Finite-size gap criteria for a 4-state chain with a matrix-product ground state

On an infinite chain with the states |0⟩, |1⟩, |2⟩, |3⟩, Ω has amplitudes ⋯A(s₁)A(s₂)⋯, where
A(0) = [[2,−1], [−1,1]]
A(1) = [[1,1], [1,−1]]
A(2) = [[1,0], [1,2]]
A(3) = [[2,−1], [0,1]]
In H = Σhᵢ, each h projects 2 adjacent sites on the kernel of their density matrix in Ω. Bound the bulk gap Δ.

All bounds are rounded outwards (lower ones down, upper ones up). The percentage width comes from the printed bounds.

The entries of A(s₁)A(s₂) give the 2-site states that occur in Ω:
(1,1): 5|00⟩ + |01⟩ + |02⟩ + 4|03⟩ + |10⟩ + 2|11⟩ + 2|12⟩ + 2|13⟩ + 2|20⟩ + |21⟩ + |22⟩ + 2|23⟩ + 5|30⟩ + |31⟩ + |32⟩ + 4|33⟩
(1,2): −3|00⟩ + 3|01⟩ − 2|02⟩ − 3|03⟩ + 2|12⟩ − |20⟩ + |21⟩ − |23⟩ − 3|30⟩ + 3|31⟩ − 2|32⟩ − 3|33⟩
(2,1): −3|00⟩ − 2|03⟩ + 3|10⟩ + 2|13⟩ + 3|21⟩ + 3|22⟩ + 2|23⟩ − |30⟩ + |31⟩ + |32⟩
(2,2): 2|00⟩ − 2|01⟩ + 2|02⟩ + 2|03⟩ − 2|10⟩ + 2|11⟩ − 2|12⟩ − 2|13⟩ + |20⟩ − |21⟩ + 4|22⟩ + |23⟩ + |30⟩ − |31⟩ + 2|32⟩ + |33⟩
They span 4 of 16 dimensions. Products of length 1 span all 2×2 matrices and 2 sites have exactly 4 zero-energy states. So on any longer stretch those differ only by their end indices, and Ω is the infinite chain's only one. The range of h is the orthogonal complement, spanned by these vectors:
|00⟩ − |03⟩ + |10⟩ − |13⟩
|10⟩ + |11⟩ − |20⟩ − |21⟩
|10⟩ − |13⟩ + |30⟩ − |33⟩
|12⟩ − |13⟩ + |21⟩ − |31⟩
|00⟩ − |01⟩ − |02⟩ + |21⟩ − |33⟩
|11⟩ − |22⟩ + |23⟩ + |32⟩ − |33⟩
|10⟩ + |11⟩ − |12⟩ + |20⟩ − |23⟩ − |32⟩
|00⟩ + |01⟩ + |02⟩ + |10⟩ − |12⟩ − |20⟩ − |33⟩
|01⟩ + |02⟩ − |03⟩ + |20⟩ + |30⟩ − |31⟩ − |33⟩
|10⟩ + |11⟩ + |12⟩ + |20⟩ − |21⟩ − |30⟩ − |31⟩
|12⟩ − |20⟩ − |23⟩ + 2|32⟩
|01⟩ − |02⟩ + |03⟩ + |11⟩ − |12⟩ + |13⟩ − |30⟩ − |31⟩

H² is H plus anticommutators, and only those of overlapping terms can be negative. Projectors obey {h₁,h₂} ≥ −c(h₁ + h₂), where c² is the largest eigenvalue x < 1 of h₁h₂. Its distinct blocks with such an x above 0:
On the 64 states connected to |000⟩ h₁ and h₂ have ranks 48 and 48; x = 0.488
So c ≤ 0.699: H² ≥ (1 − 2c)H has coefficient −0.398 and fails.

Finite-size criteria. Let εₘ be the least nonzero level of m consecutive terms. Here ε₄ ≥ 0.1497, so for weights wⱼ the translates of (Σwⱼhⱼ)² sum to at least ε₄(Σwⱼ)²H/4, by Cauchy–Schwarz. That sum counts the products of terms n apart with weight qₙ = Σwⱼwⱼ₊ₙ. Compared with q₁H², it lacks only products of commuting terms, which are ≥ 0, and h² = h bounds its excess.
Knabe's flat weights: w = (1, 1, 1, 1), q = (4, 3, 2, 1), so 3H² + H ≥ (4²/4)·0.1497H, which is empty unless ε₄ > 1/4.
Gosset and Mozgunov's j(m + 1 − j): w = (2, 3, 3, 2), q = (26, 21, 12, 4), so 21H² + 5H ≥ (10²/4)·0.1497H, which is empty unless ε₄ > 1/5.

The transfer map E(X) = ΣA(s)XA(s)ᵀ is [[10,−3,−3,3], [0,5,2,−3], [0,2,5,−3], [3,0,0,7]] on X₁₁,X₁₂,X₂₁,X₂₂. From (x − 3)(x − 13)(x² − 11x + 37) = 0 its top eigenvalue is λ = 13, with left eigenvector L = [[2,−1], [−1,2]] and right R = [[4,−1], [−1,2]]. The next in modulus is 6.08e^(±0.14πi), so the correlation length is 1.32.

One site has density matrix [[86,−17,24,67], [−17,20,−6,−10], [24,−6,20,24], [67,−10,24,56]]/182. A single mode Σₓe^(ikx)(Oₓ − ⟨O⟩)Ω is orthogonal to Ω, so Δ is at most its energy f/S, where f and S are the Fourier sums over all x of ⟨O₀†HOₓ⟩ and of the connected Cₓ = ⟨O₀†Oₓ⟩. Cₓ and S come from unrounded values. The 9 best distinct bounds from the |s⟩⟨t|, with k the best multiple of π/2 or π/3 for each O:
O | ⟨O⟩ | C₀, C₁, C₂ | f | k | S | Δ ≤
|0⟩⟨0| | 43/91 | 0.249, 216/8281, 0.0144 | 0.398 − 0.0134 cos k | 0 | 0.348 | 1.11
|0⟩⟨1| | −17/182 | 0.101, 0.00607, 0.0107 | 0.12937 − 0.020380 cos k | 0 | 0.14854 | 0.734
|1⟩⟨0| | −17/182 | 0.464, 0.00607, 0.0107 | 0.4101 − 0.1079 cos k | 0 | 0.5112 | 0.592
|1⟩⟨1| | 10/91 | 810/8281, 96/8281, 0.00457 | 0.12437 − 0.0068681 cos k | 0 | 0.13190 | 0.891
|1⟩⟨2| | −3/91 | 901/8281, 68/8281, 0.000799 | 0.1344 − 0.009496 cos k | 0 | 0.1199 | 1.05
|1⟩⟨3| | −5/91 | 0.305, 94/8281, 0.00589 | 0.2620 − 0.03028 cos k | 0 | 0.3375 | 0.687
|2⟩⟨1| | −3/91 | 901/8281, 68/8281, 0.000799 | 0.1284 − 0.02499 cos k | 0 | 0.1199 | 0.863
|2⟩⟨2| | 10/91 | 810/8281, 180/8281, 0.00769 | 0.1169 − 0.009393 cos k | 0 | 0.1570 | 0.685
|3⟩⟨1| | −5/91 | 885/8281, 94/8281, 0.00589 | 0.1504 − 0.01060 cos k | 0 | 0.1397 | 1.01
Optimizing a plane wave of one tensor B that replaces the A's on 1, 2, 3, 4 sites (12, 48, 192, 768 parameters, 5 s) gives Δ ≤ 0.172, 0.163, 0.160, 0.159 at k = π/8.

The lower bounds from each length follow, but no length makes a finite-size criterion positive. A semidefinite program also finds a γ for which H² − γH splits into positive m-term pieces and positive distant products, so Δ ≥ γ.
m | largest matrix | εₘ ≥ | unknowns in the program | γ | seconds
2 | 64 | 0.3016 | 78 | fails (≈ −0.073) | 0.05
3 | 256 | 0.1907 | 1830 | 0.0839 | 5
4 | 1024 | 0.1497 | – | not run | 1

So 0.0839 ≤ Δ ≤ 0.159, a width of 47% of the upper bound.

Multiplying A(2) by t and rebuilding h gives these brackets, from γ on 3 terms and B on 3 sites:
t | correlation length | Δ
1/3 | 1.06 | 0.0881 to 0.0955
1/2 | 1.04 | 0.112 to 0.125
1 | 1.32 | 0.0839 to 0.160
2 | 2.76 | 0.0277 to 0.0514
3 | 2.03 | 0 to 0.0329